Sums of squares for a spin-½ chain with XXZ, YIY and X terms

Each site n ∈ ℤ has a spin ½, with Pauli matrices Xₙ, Yₙ, Zₙ, and

H = Σₙ [−XₙXₙ₊₁Zₙ₊₂ − YₙYₙ₊₂ + Xₙ].

Bound the ground-state energy per site, e, by writing H as a constant plus squares.

Bounds are rounded outwards (lower ones down, upper ones up), but values after ≈ are rounded to the nearest. Gaps come from the printed numbers.

Term by term, e ≥ −3. Anticommuting terms do better: (−X₁X₂Z₃ − Y₃Y₅ + X₃)² = 3, so e ≥ −√3 ≥ −1.733.

A square A†A has a nonnegative mean, and a Pauli string's lies in [−1, 1]. Write ≃ for equality once summed over translates.
A = 9 + 5X₃ + X₁Z₃ − 5Y₃Y₅ − 3X₁X₂Z₃ − 2X₂X₃Z₄ has A†A = 145 − 6X₂ + 90X₃ + 18X₁Z₃ − 20X₂Z₄ − 90Y₃Y₅ − 54X₁X₂Z₃ − 36X₂X₃Z₄ ≃ 145 + 84X₁ − 2X₁Z₃ − 90Y₁Y₃ − 90X₁X₂Z₃.
The summand of H is then ≃ (1/90) A†A − 29/18 + (1/15) X₁ + (1/45) X₁Z₃, so e ≥ −29/18 − 1/15 − 1/45 = −17/10 ≈ −1.7000.

Matrix-product states of bond dimension χ give e ≤ −1.458 (χ = 2), −1.546 (χ = 4) and −1.551 (χ = 8 to 32). The best product state found has −1.273, which puts the correlation energy at about 0.278. Gaps to −1.551 below are fractions of that.

A semidefinite program finds the best squares built from all strings, of limited length, in a window of sites, with leftover terms of H bounded by their size:

most factors | most sites spanned | window | strings | e ≥ | gap | time
1 | 1 | 4 | 13 | −2.415 | 311% | 0.01 s
1 | 1 | 12 | 37 | −2.318 | 276% | 0.02 s
2 | 2 | 4 | 40 | −1.853 | 109% | 0.03 s
2 | 2 | 10 | 112 | −1.735 | 66% | 0.3 s
2 | 3 | 6 | 100 | −1.624 | 26% | 0.2 s
3 | 3 | 4 | 112 | −1.853 | 109% | 0.1 s
3 | 3 | 6 | 208 | −1.616 | 23% | 2 s
2 | 3 | 10 | 184 | −1.592 | 15% | 2 s

So −1.592 ≤ e ≤ −1.551. The lower bound comes from the row (2, 3, 10), by a separate certificate that is not printed. The row (2, 3, 6) falls from −1.624 to −1.657 when the squares may not use Xₙ anywhere, −1.643 without XₙZₙ₊₁, −1.636 without XₙZₙ₊₂, −1.635 without YₙZₙ₊₂, −1.630 without XₙYₙ₊₁, −1.630 without XₙYₙ₊₂, −1.630 without ZₙYₙ₊₂ and −1.627 without Zₙ. Other strings, which it uses no more than these, were not tested.

uncertified mean | best row's optimum | trial state
XₙXₙ₊₁Zₙ₊₂ | 0.438 | 0.418
YₙYₙ₊₂ | 0.505 | 0.391
Xₙ | −0.648 | −0.743
XₙZₙ₊₂ | −0.397 | −0.443